A wire network of six cells at flux 1/10 per square

1 2 ·
3 4 ·
5 5 6

Equal digits mark the unit squares of one cell, and thin wires follow the cells' outlines. With f = 1/10 flux quanta per square, bound the lowest eigenvalue λ of (−i d/ds − a)², where a is the vector potential along a wire and junctions are Kirchhoff. In a superconductor, λ sets the Little–Parks shift of Tc.

Bounds are rounded outwards (lower ones down, upper ones up). Percentages come from the printed bounds.

From the picture's lower left corner, the junctions are at A(1, 3), B(0, 2), C(1, 2), D(2, 2), E(0, 1), F(1, 1), G(2, 1), H(2, 0). A ring of length P whose flux is δ from an integer costs at least (2πδ/P)². Share out each wire's kinetic energy among rings:

cells enclosed | wires | P | flux | level | share | share×level ≥
1 | AB AC BC | 4 | 1/10 | π²/400 | 1/6 | 0.0041
2 | AC AD CD | 4 | 1/10 | π²/400 | 1/6 | 0.0041
3 | BC BE CF EF | 4 | 1/10 | π²/400 | 1/6 | 0.0041
5 | EF EH FG GH | 6 | 1/5 | π²/225 | 1/6 | 0.0073
6 | GH GH′ | 4 | 1/10 | π²/400 | 1/2 | 0.0123
1, 2 | AB AD BC CD | 6 | 1/5 | π²/225 | 1/6 | 0.0073
1, 3 | AB AC BE CF EF | 6 | 1/5 | π²/225 | 1/6 | 0.0073
2, 4 | AC AD CF DG FG | 6 | 1/5 | π²/225 | 1/6 | 0.0073
5, 6 | EF EH FG GH′ | 8 | 3/10 | 9π²/1600 | 1/6 | 0.0092
1, 2, 4 | AB AD BC CF DG FG | 8 | 3/10 | 9π²/1600 | 1/6 | 0.0092
2, 3, 4 | AC AD BC BE DG EF FG | 8 | 3/10 | 9π²/1600 | 1/6 | 0.0092
4, 5, 6 | CD CF DG EF EH GH′ | 10 | 2/5 | 4π²/625 | 1/6 | 0.0105
1, 2, 3, 5 | AB AD BE CD CF EH FG GH | 12 | 1/2 | π²/144 | 1/6 | 0.0114
1, 3, 4, 5 | AB AC BE CD DG EH GH | 10 | 1/2 | π²/100 | 1/6 | 0.0164
3, 4, 5, 6 | BC BE CD DG EH GH′ | 10 | 1/2 | π²/100 | 1/6 | 0.0164

No wire's shares may exceed 1 in all, and each wire collects share×level from every ring through it. The phase θ is for later.

wire | cells beside it | ℓ | θ = 2πf∫x dy | share used | cost per probability
AB | 1 | 2 | 0 | 1 | 0.0041 + 0.0073 + 0.0073 + 0.0092 + 0.0114 + 0.0164 = 0.0557
AC | 1, 2 | 1 | −π/5 | 1 | 0.0041 + 0.0041 + 0.0073 + 0.0073 + 0.0092 + 0.0164 = 0.0484
AD | 2 | 2 | −2π/5 | 1 | 0.0041 + 0.0073 + 0.0073 + 0.0092 + 0.0092 + 0.0114 = 0.0485
BC | 1, 3 | 1 | 0 | 1 | 0.0041 + 0.0041 + 0.0073 + 0.0092 + 0.0092 + 0.0164 = 0.0503
BE | 3 | 1 | 0 | 1 | 0.0041 + 0.0073 + 0.0092 + 0.0114 + 0.0164 + 0.0164 = 0.0648
CD | 2, 4 | 1 | 0 | 1 | 0.0041 + 0.0073 + 0.0105 + 0.0114 + 0.0164 + 0.0164 = 0.0661
CF | 3, 4 | 1 | −π/5 | 1 | 0.0041 + 0.0073 + 0.0073 + 0.0092 + 0.0105 + 0.0114 = 0.0498
DG | 4 | 1 | −2π/5 | 1 | 0.0073 + 0.0092 + 0.0092 + 0.0105 + 0.0164 + 0.0164 = 0.0690
EF | 3, 5 | 1 | 0 | 1 | 0.0041 + 0.0073 + 0.0073 + 0.0092 + 0.0092 + 0.0105 = 0.0476
EH | 5 | 3 | 0 | 1 | 0.0073 + 0.0092 + 0.0105 + 0.0114 + 0.0164 + 0.0164 = 0.0712
FG | 4, 5 | 1 | 0 | 1 | 0.0073 + 0.0073 + 0.0092 + 0.0092 + 0.0092 + 0.0114 = 0.0536
GH | 5, 6 | 1 | −2π/5 | 1 | 0.0073 + 0.0123 + 0.0114 + 0.0164 = 0.0474
GH′ | 6 | 3 | −3π/5 | 1 | 0.0123 + 0.0092 + 0.0105 + 0.0164 = 0.0484

The cheapest wire bounds the whole, so λ ≥ 0.0474, set by GH. From above, London's trial state has constant modulus. If its phase winds (0, 0, 0, 0, 0, 0) times around the cells, its loop currents 2πj obey Kirchhoff's equations, with lengths as resistances and winding − flux as the source:

4j₁ − j₂ − j₃ = −1/10
−j₁ + 4j₂ − j₄ = −1/10
−j₁ + 4j₃ − j₄ − j₅ = −1/10
−j₂ − j₃ + 4j₄ − j₅ = −1/10
−j₃ − j₄ + 6j₅ − j₆ = −1/5
−j₅ + 4j₆ = −1/10

Thus j ≈ (−0.058125, −0.058125, −0.074375, −0.074375, −0.065000, −0.041250), and Σj×(right side) ≈ 0.043625. Times 4π², over the total length 19, this gives λ ≤ 0.09065. The windings (0, 0, 0, 0, 1, 0) give the next-lowest value, 0.2361.

Solving on each wire gives an exact count. The levels below k² number Σ⌊kℓ/π⌋ plus the negative pivots of the Hermitian matrix with diagonal Σ cot kℓ and off-diagonals −Σexp(iθ)/sin kℓ.

Here every kℓ is below π, so only the pivots count.

k | pivots, A to H | count
0.2956 | 6.26, 7.54, 8.84, 5.28, 5.15, 4.41, 3.86, 0.0020 | 0
0.2957 | 6.26, 7.54, 8.84, 5.28, 5.15, 4.41, 3.85, −0.0018 | 1

The count gives 0.087379 ≤ λ ≤ 0.087439. The rings reach 54% of that upper bound, and London's exceeds it by 3.7%.

The three methods at this and other fields:

flux f | rings' bound, best shares | λ | London's bound | windings
1/20 | 0.0126 | 0.0224 to 0.0225 | 0.0227 | (0, 0, 0, 0, 0, 0)
1/10 | 0.0506 | 0.087379 to 0.087439 | 0.0907 | (0, 0, 0, 0, 0, 0)
1/5 | 0.0926 | 0.204 to 0.205 | 0.238 | (0, 0, 0, 0, 1, 0)
3/10 | 0.138 | 0.255 to 0.256 | 0.413 | (0, 1, 0, 0, 1, 0)
2/5 | 0.0833 | 0.287 to 0.288 | 0.488 | (0, 1, 1, 0, 1, 0)
1/2 | 0.154 | 0.283 to 0.284 | 0.483 | (0, 1, 1, 0, 1, 0)